Moment hierarchy for the spin-1 Heisenberg model on a bond-depleted face-centred cubic lattice, J = (1, 0.5, 1)

Spins 1 sit on an infinite face-centred cubic lattice with 1/6 of its bonds removed. Its 3D cell has four sites (A1, A2, B1, B2), and B2(0,1,0) is B2 shifted by (0,1,0) cells. Each cell's 20 bonds form three symmetry classes:
class 1, J₁ = 1: A1–B2, A1–B2(0,1,0), A1–B2(0,0,1), A1–B2(1,0,1), A2–B1, A2–B1(0,−1,0), A2–B1(0,0,−1), A2–B1(−1,0,−1) (making separate nets)
class 2, J₂ = 0.5: A1–A2, A1–A2(−1,0,0), A1–A2(0,0,1), A1–A2(0,−1,1) (making a connected net)
class 3, J₃ = 1: A1–B1, A1–B1(−1,0,0), A1–B1(0,−1,0), A1–B1(−1,−1,0), A2–B2, A2–B2(1,0,0), A2–B2(0,1,0), A2–B2(1,1,0) (making sheets)
H = Σ J Sᵢ·Sⱼ counts each bond once, with ħ = 1. Bound the ground-state energy per site, e.

Bounds and proved ranges are rounded outwards (lower ends down, upper ends up), and a tiny safety margin can shift even round values. Gaps and percentages come from the printed numbers.

Let c₁, c₂, c₃ be the means of ⟨S·S⟩ over each class. Then e = 2c₁ + 0.5 c₂ + 2c₃. Squares give a first bound. Their four-spin terms cancel by S×S = iS, and an unbonded pair is given its extreme S·S.
Let S be B1's spin, and L₁ the sum over A2, A2(0,1,0), A2(0,0,1), A2(1,0,1) and L₃ the sum over A1, A1(1,0,0), A1(0,1,0), A1(1,1,0). For U = −8.5 S − L₁ − L₃ + iS×(L₁ + L₃) and V = 8.5 + S·(L₁ + L₃),
  0 ≤ U†·U + V² = 216.75 + 48S·L₁ + 48S·L₃ + 3L₁² + 6L₁·L₃ + 3L₃².
On average S·L₁ = 4c₁, S·L₃ = 4c₃, L₁² ≤ 20, L₁·L₃ ≤ 8 + 8c₂ and L₃² ≤ 20, so 192c₁ + 48c₂ + 192c₃ ≥ −384.75.
Multiplying by 1/96 gives e ≥ −4.0079.

Any state bounds e from above. These repeat a unit along the given cell vectors, perhaps with commuting or disjoint gates on top, so that interval arithmetic can evaluate them on the infinite lattice.
optimized unit | repeated by | e ≤
four unentangled spins | (1,0,0) (0,1,0) (0,0,1) | −3.5 + 10⁻⁶
four spins with 20 commuting gates exp(−iθSᶻSᶻ), one a bond, in local axes | (1,0,0) (0,1,0) (0,0,1) | −3.7749
two 10-site clusters | (2,−1,2) (1,1,−1) (1,−1,0) | −3.6286
two 10-site clusters joined by six 3-site and one 2-site gate | (2,−1,2) (1,1,−1) (1,−1,0) | −3.6825

The matrix ⟨P†Q⟩ over any list of operators is positive semidefinite in every state. A ground state averaged over symmetries keeps its energy, so entries can be equated under translations and 16 point operations, and many vanish or coincide by spin symmetries and time reversal. Optimizing over the remaining entries, or moments, is a semidefinite program, whose dual certificate is verified in interval arithmetic. Lists are centred on A1 and B1, with 1 included, and reach is the sum of an operator's sites' distances from the centre, in bonds. For example, with A1, B2, A2 as sites 0 to 2, the matrix's real part, summed over components, includes
P \ Q | S₀ | S₁ | S₂ | iS₀×S₁ | iS₀×S₂
S₀ | 2 | c₁ | c₂ | −c₁ | −c₂
S₁ | c₁ | 2 | c₃ | c₁ | 0
S₂ | c₂ | c₃ | 2 | 0 | c₂
iS₀×S₁ | −c₁ | c₁ | 0 | 4 − c₁ − ⟨(S₀·S₁)²⟩ | 2c₃ − Re⟨(S₀·S₁)(S₀·S₂)⟩
iS₀×S₂ | −c₂ | 0 | c₂ | 2c₃ − Re⟨(S₀·S₁)(S₀·S₂)⟩ | 4 − c₂ − ⟨(S₀·S₂)²⟩

rung | operators added (how many at each centre) | moments | e ≥ | relative gap to −3.7749 | uncertified c₁, c₂, c₃ | seconds
1 | Sᵢ to reach 1 (13+9) | 15 | −7.0001 | 85% | −2.000, 2.000, −2.000 | <0.1
2 | Sᵢ·Sⱼ on bonds to reach 2 (28+16) | 78 | −7.0001 | 85% | −2.000, 2.000, −2.000 | <0.1
3 | Sᵢ×Sⱼ on bonds to reach 2 (28+16) | 150 | −4.1275 | 9.3% | −1.143, 0.851, −1.133 | 0.1
4 | rank-2 SᵢSⱼ on bonds to reach 2 (28+16) | 150 | −4.1275 | 9.3% | −1.143, 0.851, −1.133 | 0.1
5 | three-spin products to reach 2 (264+112) | 1313 | −4.0001 | 6.0% | −1.125, 1.000, −1.125 | 4
6 | Sᵢ to reach 2 (51+51); Sᵢ×Sⱼ on bonds to reach 3 (96+88); products of spins two steps apart to reach 2 (264+186) | 4053 | −3.8678 | 2.5% | −1.083, 0.950, −1.088 | 39
Rank 2 is the symmetric traceless part of the tensor product, and pairs two steps apart get all three products. Three-spin products live on connected triples, as Sᵢ(Sⱼ·Sₖ) and Sᵢ·(Sⱼ×Sₖ). The levels of an eight-arm star require 4c₁ + 4c₃ ≥ −9, but rungs 1, 2, 3 and 4 have −16.000, −16.000, −9.104 and −9.104. Rung 5 has −9.000.

Starting from rung 5's −4.0001, each group of operators is either dropped or extended by one shell, and the extensions' gains were used to choose rung 6:
operators | e ≥ if dropped | next reach (how many) | moments | e ≥ if extended
Sᵢ | −4.0595 | 2 (51+51) | 2362 | −3.9540
Sᵢ·Sⱼ on bonds | −4.0029 | 3 (96+88) | 1701 | −3.9832
Sᵢ×Sⱼ on bonds | −4.7790 | 3 (96+88) | 1926 | −3.9476
rank-2 SᵢSⱼ on bonds | −4.0001 | 3 (96+88) | 2151 | −4.0001
products of spins two steps apart | absent | 2 (264+186) | 2589 | −3.9147
three-spin products | −4.1275 | not run | – | –
Dropping Sᵢ×Sⱼ on bonds costs most, 0.7789 or 346% of that rung's gap. Of the extensions that were run, that of products of spins two steps apart gains most, 0.0854 or 38% of that rung's gap.

Rung 6 raises the −4.0079 worked out above to −3.8678, with a separate certificate that isn't printed. So −3.8678 ≤ e ≤ −3.7749, which is 0.2749 to 0.3678 below the unentangled state's −3.5. Minimizing and maximizing a mean under rung 5 and e ≤ −3.7749 bounds it too.
symmetry-averaged mean | rung 6, uncertified | best trial state | proved range
c₁ | −1.083 | −1.064 | −1.220 to −0.881
c₂ | 0.950 | 0.963 | ≥ 0.512
c₃ | −1.088 | −1.064 | −1.221 to −0.881
S·S on A1–A1(1,0,0) (2 steps) | 0.947 | not run | ≥ 0.623
S·S on A1–B1(−1,0,−1) (2 steps) | −0.915 | not run | −1.449 to −0.161
S·S on A1–B1(1,−1,1) (3 steps) | −0.932 | not run | not run
S·S on A1–A2(1,0,0) (3 steps) | 0.934 | not run | not run

At other values of J₃, rung 5 and a state with commuting gates, its repeating unit and angles chosen afresh for each row, give these bounds, beside the rung's uncertified means:
J₃ | e ≥ | e ≤ | relative gap | c₁ | c₂ | c₃ | S·S on A1–A1(1,0,0)
0.25 | −2.5741 | −2.3196 | 11% | −1.21 | −0.12 | −0.16 | 0.97
0.5 | −2.9159 | −2.7426 | 6.3% | −1.19 | 0.96 | −1.02 | 1.00
0.75 | −3.4456 | −3.2494 | 6.0% | −1.15 | 1.00 | −1.09 | 1.00
1.25 | −4.5685 | −4.3118 | 6.0% | −1.10 | 1.00 | −1.15 | 1.00
1.5 | −5.1460 | −4.8559 | 6.0% | −1.08 | 0.99 | −1.16 | 1.00
2 | −6.3185 | −5.9574 | 6.1% | −1.04 | 0.98 | −1.18 | 0.99